Barta's bound for the XY model on a cuboctahedron

For 12 spins 1/2, H = Σ (−SᵢˣSⱼˣ − SᵢʸSⱼʸ) over 24 bonds: the path 1–2–…–12, 1–3, 1–6, 1–7, 2–8, 2–9, 3–5, 4–9, 4–10, 5–11, 6–11, 7–12, 8–12, 10–12. Bound the lowest energy E with total Sᶻ = 0, and the step from E to the lowest energy with Sᶻ = 1.

Bounds are rounded outwards (lower ones down, upper ones up) unless marked “about”, and the stars' minima are rounded down. Errors and the step's range come from the printed bounds.

Every exchange element is −1/2, though the graph has odd loops, so E ≥ min Hψ/ψ for any ψ > 0 on the 924 configurations with 6 spins down. If a counts antiparallel bonds, ψ = 1 has Hψ/ψ = −0.5a. As a is at most 16 and averages 24×2×6×6/(12×11) = 144/11, −8 ≤ E ≤ −6.545.

Take ψ = tᵃ with t = 1.1. Exchanging an antiparallel bond's spins adds −½t^(the change in a) to the diagonal energy. The worst configuration at each a:
a | configurations | down spins of the worst | Hψ/ψ
16 | 216 | {1,4,5,7,8,10} | −½(8 + 8t⁻²) ≥ −7.306
14 | 240 | {2,4…8} | −½(5t² + 4 + 5t⁻²) ≥ −7.092
12 | 336 | {4…9} | −½(12t²) ≥ −7.260
10 | 96 | {1…5,7} | −½(2t⁴ + 5t² + 2 + t⁻²) ≥ −5.903
8 | 36 | {1,3…7} | −½(8t⁴) ≥ −5.857
So E ≥ −7.306. Raising t worsens the row a = 12, and lowering it a = 16. Numerically, those values of a hold 23% and 45% of the true state's weight.

For comparison, a star of d bonds with Sᶻ = m has its lowest level at −Δ/4 − ½√((d+1)²/4 + (Δ² − 1)m²) if |m| ≤ (d − 1)/2, where Δ = 0 is the zz coupling. Its polarized states, at Δd/4, lie higher. H is half the sum of the stars of 4 bonds around every site, with the minima −½√(2.5² − 1×0.5²), so E ≥ ½(−12×1.225) = −7.35.

The eigenvector certifies −6.87461 ≤ E ≤ −6.87460. Barta's and Rayleigh's bounds, each optimized, with parameters counted after symmetry and errors relative to that upper end:
  tᵃ (1 parameter): −7.292 (6.1%) and −6.860 (0.21%)
  + pairs at distance 2 (3 parameters): −6.930 (0.81%) and −6.87440 (0.0029%)
  + all pairs (3 parameters): −6.930 (0.81%) and −6.87440 (0.0029%)
Rayleigh's best t is about 1.152, and at its unrounded value Barta's bound is about −8.0.

With 5 spins down, such functions give [−6.752, −6.67459]. So by them alone the step lies between −6.752 + 6.8744 = 0.1224 and −6.67459 + 6.93 = 0.25541. That sector's eigenvector certifies [−6.67559, −6.67558], and the two eigenvectors narrow the difference to [0.19901, 0.19903].